Is HNCO linear or bent?

Let ρ be the departure of the H–N–C angle of HNCO from 180°, in radians, and model the bend as motion in a whole plane with radius ρ. In cm⁻¹,

H = −21.4∇² + V, V = −3875ρ² + 1877ρ⁴.

V was fitted to CCSD(T)/def2-TZVPP energies along a relaxed scan, cut at ρ = 1.3 to suit the fit (rms error 20 cm⁻¹), and K = 21.4 comes from the mass-weighted length of that path's inner part; the rounded numbers define H. Its levels E(n, ℓ) have n radial nodes and angular momentum ℓ. Bound γ = 1 − 4[E(0,1) − E(0,0)]/[E(1,0) − E(0,0)], which is −1 for a harmonic linear molecule and +1 for a rigidly bent one. All claims are about this model, not about experiment.

Bounds, including derived ones, are rounded outwards (lower ones down, upper ones up). Slacks come from the printed numbers.

V is lowest, −2000.0, at an angle of 121.8°. Put t = ρ². The uncertainty relation in sector ℓ is ⟨−∇²⟩⟨t⟩ ≥ (ℓ + 1)², so a line under V(t) gives a bound. V exceeds its tangent at t = b by 1877(t − b)². For ℓ = 0, b = 1.038 gives −2022.36 + 2√(21.4·21.652), so E(0,0) ≥ −1980. For ℓ = 1, b = 1.053 gives −2081.23 + 4√(21.4·77.962), so E(0,1) ≥ −1918. For ℓ = 2, b = 1.08 gives −2189.33 + 6√(21.4·179.32), so E(0,2) ≥ −1818.

From above, the radial function ρ^p exp(−kt) has ⟨tʲ⟩ = (p + 1)…(p + j)/(2k)ʲ and kinetic energy 2Kk(1 + ℓ²/p), or 2Kk at ℓ = 0. For ℓ = 0, p = 8 and k = 4.6 give kinetic energy 196.88 and ⟨V⟩ = −3790.76 + 1995.86, so E(0,0) ≤ −1598. For ℓ = 1, p = 8 and k = 4.58 give kinetic energy 220.53 and ⟨V⟩ = −3807.31 + 2013.33, so E(0,1) ≤ −1573. For ℓ = 2, p = 9 and k = 4.94 give kinetic energy 305.40 and ⟨V⟩ = −3922.06 + 2115.16, so E(0,2) ≤ −1501.

Barta's bound, the least local energy Hψ/ψ of a nodeless radial function, can follow the shape of V. The function exp(−9.46t)(1 + 0.835t)^20 has local energy

(−619.744 − 7009.62t + 5761.19t² − 4908.24t³ + 1308.69t⁴)/(1 + 0.835t)²,

which dips to −1623.8 at t = 1. The table gives its minimum, checked by Sturm's theorem, and each bound's slack, which is its distance to the opposite bound in the last row of the final table, relative to the zero-point energy 389.9.

ℓ | Barta's function | bound | slack | slack of the tangent | slack from above
0 | exp(−9.46t)(1 + 0.835t)^20 | −1624 | 3.6% | 95% | 3.1%
1 | ρ exp(−10.67t)(1 + 0.649t)^25 | −1593.9 | 2.3% | 85% | 3.1%
2 | ρ² exp(−11.445t)(1 + 0.516t)^30 | −1516.3 | 1.2% | 79% | 2.7%

E(1,0) has a node, so Barta's bound does not reach it. Write V = −6081.48 + 2882.2ρ² + 1877(ρ² − 1.8)², and replace the square of R = ρ² − 1.8 by RPR ≤ R², where P projects on N states of the oscillator in front, as Bazley and Fox do. That lowers every level and leaves a finite matrix. With Ritz values from above, in N + 1 states:

N | E(0,0) | E(0,1) | E(0,2) | E(1,0) | γ | time
2 | [−3614, −1069] | [−3130, −1214] | [−2651, −1258] | [−2605, −43] | no bound | 10 ms
4 | [−1814, −1573] | [−1613, −1575] | [−1526, −1509] | [−1290, −701] | [−2.4, 1.0] | 10 ms
6 | [−1619.0, −1609.1] | [−1588.2, −1584.4] | [−1512.34, −1511.51] | [−910, −870] | [0.802, 0.889] | 20 ms
8 | [−1610.24, −1610.04] | [−1585.07, −1584.95] | [−1511.671, −1511.637] | [−874.23, −873.51] | [0.8625, 0.8645] | 10 ms
10 | [−1610.0703, −1610.0648] | [−1584.9681, −1584.9646] | [−1511.6428, −1511.6418] | [−873.626, −873.602] | [0.863637, 0.863692] | 20 ms
12 | [−1610.0659, −1610.0656] | [−1584.9653, −1584.9651] | [−1511.6420, −1511.6419] | [−873.6070, −873.6056] | [0.863667, 0.863671] | 20 ms
14 | [−1610.0657, −1610.0656] | [−1584.9652, −1584.9651] | [−1511.6420, −1511.6419] | [−873.60599, −873.60590] | [0.863668, 0.863670] | 20 ms

So in this model HNCO is quasi-linear, on the bent side. Its ground level lies below the barrier to linearity, by about 1610 cm⁻¹. E(1,0) − E(0,2), which is zero for an oscillator, lies in [638.03, 638.04].

Gaps and ratios use the printed bounds unless stated. Intermediate decimals and uncertified values are each rounded from full precision. The verdict uses the row N = 14.